Relaxation rate of a birth–death process with pairwise autocatalysis

A count n = 0, 1, 2, … rises by one at rate b(n) = 1 + 0.1n(n − 1) (inflow + pairwise autocatalysis) and falls by one at rate d(n) = 0.2n(n + 1) (recombination with an excess partner). Bound the generator's gap Δ, with no cut-off on n.

Bounds are rounded outwards (lower ones down, upper ones up), and the constant B in Hardy's inequality is rounded up. Percentages come from the printed bounds.

For any observable f, the differences f(n+1) − f(n) decay under a tridiagonal matrix whose row n is −d(n), a(n) = b(n) + d(n+1), −b(n+1). Constants drop out, so its lowest level is Δ. A positive trial vector with successive ratios v(n) gives Chen's Barta-type bound Δ ≥ inf κ(n), κ = a(n) − d(n)/v(n−1) − b(n+1)v(n).
With v = 1, κ = 0.2n + 0.4, and runs 0.4, 0.6, 0.8, 1, 1.2, 1.4, …. Its least value is at n = 0, so Δ ≥ 2/5.

From π(n+1)/π(n) = b(n)/d(n+1), the equilibrium π runs 0.14, 0.34, 0.29, 0.14, 0.057, 0.021, 0.0075, 0.0027, …, with median 2. Hardy's inequality gives Δ ≥ 1/(4B), where B is the largest product of a tail's probability and the resistance Σ1/(πb) between it and the median. From the unrounded π, the largest on each side are 0.4808 × 2.912 for n ≤ 1 and 0.2330 × 2.912 for n ≥ 3. So Δ ≥ 1/(4 × 1.41) ≥ 0.177.

To force κ ≥ x, take p(n) = b(n+1)v(n) from the pivots p(n) = a(n) − x − b(n)d(n)/p(n−1):
n | b | d | a | p at x = 0.72, rounded down | at 0.73, up
0 | 1 | 0 | 1.4 | 0.68 | 0.67
1 | 1 | 0.4 | 2.2 | 0.891 | 0.873
2 | 1.2 | 1.2 | 3.6 | 1.26 | 1.23
3 | 1.6 | 2.4 | 5.6 | 1.83 | 1.75
4 | 2.2 | 4 | 8.2 | 2.67 | 2.45
5 | 3 | 6 | 11.4 | 3.93 | 3.33
6 | 4 | 8.4 | 15.2 | 5.93 | 4.38
7 | 5.2 | 11.2 | 19.6 | – | 5.58
8 | 6.6 | 14.4 | 24.6 | – | 6.84
9 | 8.2 | 18 | 30.2 | – | 7.9
10 | 10 | 22 | 36.4 | – | 7.83
11 | 12 | 26.4 | 43.2 | – | 2.02
12 | 14.2 | 31.2 | 50.6 | – | −169
As p(6) ≥ b(7), continue with v = 1. Then κ(7 + j) − 0.72 ≥ 0.2j + 1.08 ≥ 0, so Δ ≥ 0.72. The pivot −169 shows that a finite block has a level at or below 0.73, so Δ ≤ 0.73.

The same two tests, with x optimized:
pivots kept | tail v | Δ ≥ | Δ ≤ | width over the best upper bound | seconds
2 | 1 | 0.536 | 1.06 | 72% | 0.01
5 | 1 | 0.709 | 0.765 | 7.7% | 0.01
7 | 1 | 0.7248 | 0.7350 | 1.4% | 0.01
9 | 1 | 0.72719 | 0.7290 | 0.25% | 0.02
11 | 1 | 0.727545 | 0.72786 | 0.043% | 0.01
14 | 1 | 0.727603 | 0.727628 | 0.0034% | 0.01
16 | 1 | 0.727607 | 0.727612 | <0.001% | 0.01

So 0.727607 ≤ Δ ≤ 0.727612, a width of under 0.001% of the upper bound. Hardy reaches 24% of that bound, and v = 1 reaches 55%. The test function n has ⟨b⟩/Var n ≈ 1.30/1.65, about 1.08 times that bound (uncertified).